Exactly solvable pieces for the spin-1/2 Heisenberg model on the Cairo pentagonal lattice with the diagonals of its pentagons, J = (1, 1/2, 1/3, 1/3, 2/3)

Spins 1/2 sit on the infinite Cairo pentagonal lattice with the diagonals of its pentagons. Its 2D cell has six sites (A1, A2, B1 to B4), and B3(0,1) is B3 shifted by (0,1) cells. Each cell's 30 bonds form five symmetry classes:
class 1, J₁ = 1: A1–B1, A1–B2, A1–B3(0,1), A1–B4(1,0), A2–B1(−1,0), A2–B2, A2–B3, A2–B4(0,−1) (making a connected net)
class 2, J₂ = 1/2: B1–B3, B2–B4 (making dimers)
class 3, J₃ = 1/3: A1–A2, A1–A2(1,0), A1–A2(0,1), A1–A2(1,1) (diagonals, making a connected net)
class 4, J₄ = 1/3: B1–B2, B1–B2(1,0), B1–B4(1,0), B1–B4(1,−1), B2–B3, B2–B3(0,1), B3–B4(0,−1), B3–B4(1,−1) (diagonals, making a connected net)
class 5, J₅ = 2/3: A1–B1(0,1), A1–B2(1,0), A1–B3, A1–B4, A2–B1, A2–B2(0,−1), A2–B3(−1,0), A2–B4 (diagonals, making a connected net)
H = Σ J Sᵢ·Sⱼ counts each bond once, with ħ = 1. Bound the ground-state energy per site, e.

Decimal bounds are rounded outwards (lower ones down, upper ones up). Gaps and percentages come from the printed numbers.

Let cₖ be the mean of ⟨S·S⟩ over class k. The classes have 4/3, 1/3, 2/3, 4/3 and 4/3 bonds per site, so e = (4/3)c₁ + (1/6)c₂ + (2/9)c₃ + (4/9)c₄ + (8/9)c₅. An operator inequality on a small piece, averaged over its symmetry copies, constrains c₁, c₂, c₃, c₄ and c₅ in any state. Minimizing e under such constraints gives a lower bound. A piece's sites are numbered as listed, and a sum of spins shares its letter with its quantum number.

Single bonds allow −3/4 ≤ c₁, c₂, c₃, c₄, c₅ ≤ 1/4, so e ≥ −55/24, with the optimum c = (−3/4, −3/4, −3/4, −3/4, −3/4).

Stars.
(a) On the five-arm star {B1, A1, A2, B3, A1(0,−1), A2(1,0)}, K = S₂+…+S₆ and T = S₁+K give S₁·K = (1/2)T(T+1) − (1/2)K(K+1) − 3/8, with minimum −7/4 at (K, T) = (5/2, 2) (next −5/4 at (3/2, 1), then −3/4 at (1/2, 0)). Its bonds 1–2, 1–6 (class 1), 1–4 (class 2) and 1–3, 1–5 (class 5) give 2c₁ + c₂ + 2c₅ ≥ −7/4, which the last optimum's −15/4 violates.
(b) On the seven-arm star {B1, A1, B2, B3, A2(1,0), B2(1,0), B4(1,0), B4(1,−1)}, K = S₂+…+S₈ and T = S₁+K give S₁·K = (1/2)T(T+1) − (1/2)K(K+1) − 3/8, with minimum −9/4 at (K, T) = (7/2, 3) (next −7/4 at (5/2, 2), then −5/4 at (3/2, 1)). Its bonds 1–2, 1–5 (class 1), 1–4 (class 2) and 1–3, 1–6, 1–7, 1–8 (class 4) give 2c₁ + c₂ + 4c₄ ≥ −9/4, which the last optimum's −21/4 violates.
(c) On the eight-arm star {A1, A2, B1, B2, A2(1,0), A2(0,1), B3(0,1), B4(1,0), A2(1,1)}, K = S₂+…+S₉ and T = S₁+K give S₁·K = (1/2)T(T+1) − (1/2)K(K+1) − 3/8, with minimum −5/2 at (K, T) = (4, 7/2) (next −2 at (3, 5/2), then −3/2 at (2, 3/2)). Its bonds 1–3, 1–4, 1–7, 1–8 (class 1) and 1–2, 1–5, 1–6, 1–9 (class 3) give 4c₁ + 4c₃ ≥ −5/2, which the last optimum's −6 violates.
(d) The eight-arm star {A1, B1, B2, B3, B4, B1(0,1), B2(1,0), B3(0,1), B4(1,0)} has the levels of (c). Its bonds 1–2, 1–3, 1–8, 1–9 (class 1) and 1–4, 1–5, 1–6, 1–7 (class 5) give 4c₁ + 4c₅ ≥ −5/2, which the last optimum's −6 violates.
By (a), (b), (c) and (d), e = (1/18)(2c₁ + c₂ + 2c₅) + (1/9)(2c₁ + c₂ + 4c₄) + (1/18)(4c₁ + 4c₃) + (7/36)(4c₁ + 4c₅) ≥ −7/72 − 1/4 − 5/36 − 35/72 = −35/36, now at c = (−3/8, −1/2, −1/4, −1/4, −1/4).

Simplices.
(e) On the 5-site simplex {A1, A2, B1, B2, B3}, T = S₁+…+S₅ gives (the sum of all pairs' products among S₁, S₂, S₃, S₄, S₅) = (1/2)T(T+1) − 15/8, with minimum −3/2 at T = 1/2 (next 0 at 3/2, then 5/2 at 5/2). Its bonds 1–3, 1–4, 2–4, 2–5 (class 1), 3–5 (class 2), 1–2 (class 3), 3–4, 4–5 (class 4) and 1–5, 2–3 (class 5) give 4c₁ + c₂ + c₃ + 2c₄ + 2c₅ ≥ −3/2, which the last optimum's −13/4 violates.
By c₂ ≤ 1/4, (d) and (e), e = (1/18)(−c₂) + (1/9)(4c₁ + 4c₅) + (2/9)(4c₁ + c₂ + c₃ + 2c₄ + 2c₅) ≥ −1/72 − 5/18 − 1/3 = −5/8, now at c = (−3/8, 1/4, 1/4, 0, −1/4).

Complete multipartite pieces gain nothing, as c = (−3/8, 1/4, 1/4, 0, −1/4) still satisfies all 75 inequalities kept for these pieces, which aren't listed here.

Pieces with weighted inner bonds.
(f) On the bow tie {A1, B1, B4(1,0), B2, B3(0,1)}, K = S₂+S₃, L = S₄+S₅, M = K+L and T = S₁+M give 2S₁·M + S₄·S₅ + S₂·S₃ = T(T+1) − M(M+1) + (1/2)L(L+1) + (1/2)K(K+1) − 9/4, with minimum −5/2 at (K, L, M, T) = (0, 1, 1, 1/2) and (1, 1, 2, 3/2) (next −3/2 at (0, 0, 0, 1/2) and (1, 1, 1, 1/2)), up to swapping like groups of sites. Its bonds 1–2, 1–3, 1–4, 1–5 (class 1) and 2–3, 4–5 (class 4), counted with their weights, give 8c₁ + 2c₄ ≥ −5/2, which the last optimum's −3 violates.
(g) On the four-triangle windmill {A1, A2, B2, B1, A2(1,0), A2(0,1), B3(0,1), B4(1,0), A2(1,1)}, K = S₂+S₃, L = S₄+S₅, M = S₆+S₇, N = S₈+S₉, P = K+L+M+N and T = S₁+P give 2S₁·P + S₈·S₉ + S₆·S₇ + S₄·S₅ + S₂·S₃ = T(T+1) − P(P+1) + (1/2)N(N+1) + (1/2)M(M+1) + (1/2)L(L+1) + (1/2)K(K+1) − 15/4, with minimum −4 at (K, L, M, N, P, T) = (0, 0, 0, 1, 1, 1/2), (0, 0, 1, 1, 2, 3/2), (0, 1, 1, 1, 3, 5/2) and (1, 1, 1, 1, 4, 7/2) (next −3), up to swapping like groups of sites. Its eight class-1 and four class-3 bonds, counted with their weights, give 12c₁ + 8c₃ ≥ −4, which the last optimum's −5/2 satisfies.
(h) The four-triangle windmill {A1, B1, B3, B2, B4, B1(0,1), B3(0,1), B2(1,0), B4(1,0)} has the levels of (g). Its four class-1, four class-2 and four class-5 bonds, counted with their weights, give 8c₁ + 4c₂ + 8c₅ ≥ −4, which the last optimum's −4 just meets.
(i) The four-triangle windmill {A1, B1, B2(1,0), B2, B3, B4, B3(0,1), B1(0,1), B4(1,0)} has the levels of (g). Its four class-1, four class-4 and four class-5 bonds, counted with their weights, give 8c₁ + 4c₄ + 8c₅ ≥ −4, which the last optimum's −5 violates.
By (e), (f), (g), (h) and (i), e = (2/27)(4c₁ + c₂ + c₃ + 2c₄ + 2c₅) + (1/108)(8c₁ + 2c₄) + (1/54)(12c₁ + 8c₃) + (5/216)(8c₁ + 4c₂ + 8c₅) + (5/72)(8c₁ + 4c₄ + 8c₅) ≥ −1/9 − 5/216 − 2/27 − 5/54 − 5/18 = −125/216, now at c = (−1/3, 1/12, 0, 1/12, −5/24).

Trial states give upper bounds.
Put B1, B2, B3 and B4 down and A1 and A2 up in every cell. Then 8 of 8, 0 of 2, 0 of 4, 0 of 8 and 8 of 8 bonds are antiparallel, so c = (−1/4, 1/4, 1/4, 1/4, −1/4) and e ≤ −25/72 < −0.3472.
On each antiparallel bond, with i up and j down, now apply exp(−2iθ SˣᵢSʸⱼ), and write s = sin θ, u = cos θ. These gates commute, and a partner of spin S shortens a site's mean spin by u^(2S). Summing 2S over a site's partners gives m = 8 (A1, A2) and 4 (B1, B2, B3, B4). With g = uᵐ⁻¹, a gated bond's ⟨S·S⟩ is multiplied by gᵢgⱼ + s(gᵢ + gⱼ), and any other's by u^(2S) for each partner that its ends don't share:
  c₁ = −(1/4)u¹⁰ − (1/4)su³ − (1/4)su⁷
  c₂ = 1/4
  c₃ = (1/4)u⁸
  c₄ = (1/4)u⁴
  c₅ = −(1/4)u¹⁰ − (1/4)su³ − (1/4)su⁷
At s = 0.2, c ≈ (−0.2942, 0.25, 0.2123, 0.2304, −0.2942) and e ≤ −0.4625.

Each row keeps the pieces above it, except in the last column. Gaps run from the exact fractions above to the −0.4625 of the gated state, relative to its magnitude.
pieces added | inequalities kept for these pieces (the strongest for each left side) | e ≥ | gap | e ≥ from these and single bonds
single bonds | 10 | −2.2917 | 395% | −2.2917
stars | 57 | −0.9723 | 110% | −0.9723
simplices | 11 | −0.6250 | 35% | −0.7362
complete multipartite pieces | 75 | −0.6250 | 35% | −0.6945
pieces with weighted inner bonds | 1440 | −0.5788 | 25% | −0.5831
The last column also rests on:
  c₃ + 2c₅ ≥ −3/4, from equal weights on the triangle {A1, A2, B4}
  3c₁ + c₂ + 2c₃ + 3c₅ ≥ −7/4, from equal weights on the triangular bipyramid {A1, B1, B3, A2, A2(1,0)}
  4c₁ + c₂ + 2c₄ + 2c₅ ≥ −7/4, from equal weights on the triangular bipyramid {B1, B2, B3, A1, A2}
  4c₁ + c₃ + 2c₄ + 2c₅ ≥ −7/4, from equal weights on the triangular bipyramid {A1, A2, B2, B1, B3}
  4c₁ + 4c₅ ≥ −3, from equal weights on the complete bipartite graph of 2 + 4 sites {A1, A2, B1, B2, B3, B4}
  32c₁ + 9c₂ + 10c₃ + 12c₄ + 24c₅ ≥ −57/4, from weights 10 (4–5, 4–6, 5–6), 6 (1–4, 1–5, 1–6, 2–4, 2–5, 2–6, 3–4, 3–5, 3–6) and 3 (2–3) on the 6-site piece {B4, B1, B3, A1, A2, B2}
  for simplices, e = (1/6)(−c₂) + (2/9)(−c₃) + (2/9)(−c₄) + (1/9)(c₃ + 2c₅) + (1/3)(4c₁ + c₂ + c₃ + 2c₄ + 2c₅) ≥ −1/24 − 1/18 − 1/18 − 1/12 − 1/2 = −53/72
  for complete multipartite pieces, e = (1/18)(3c₁ + c₂ + 2c₃ + 3c₅) + (1/9)(4c₁ + c₂ + 2c₄ + 2c₅) + (1/9)(4c₁ + c₃ + 2c₄ + 2c₅) + (5/72)(4c₁ + 4c₅) ≥ −7/72 − 7/36 − 7/36 − 5/24 = −25/36
  for pieces with weighted inner bonds, e = (13/516)(8c₁ + 2c₄) + (5/387)(32c₁ + 9c₂ + 10c₃ + 12c₄ + 24c₅) + (1/86)(12c₁ + 8c₃) + (13/1032)(8c₁ + 4c₂ + 8c₅) + (185/3096)(8c₁ + 4c₄ + 8c₅) ≥ −65/1032 − 95/516 − 2/43 − 13/258 − 185/774 = −1805/3096
Of the inequalities kept in all rows together, 1568 aren't printed above, as no bound in the table needs them.

So −0.5788 ≤ e ≤ −0.4625. The gated state leaves slack 0.6579 in (e), 0.6072 in (f), 2.1680 in (g), 0.2928 in (h) and 0.2144 in (i). Multiplied by 2/27, 1/108, 1/54, 5/216 and 5/72, that is 42%, 5%, 35%, 6% and 13% of the gap of 0.1163 (101% in all, owing to rounding). With e ≤ −0.4625, single bonds and the lettered inequalities force c₁ ≥ −0.375; c₂ ≥ −0.335; c₄ ≥ −0.482; c₅ ≤ 0.001.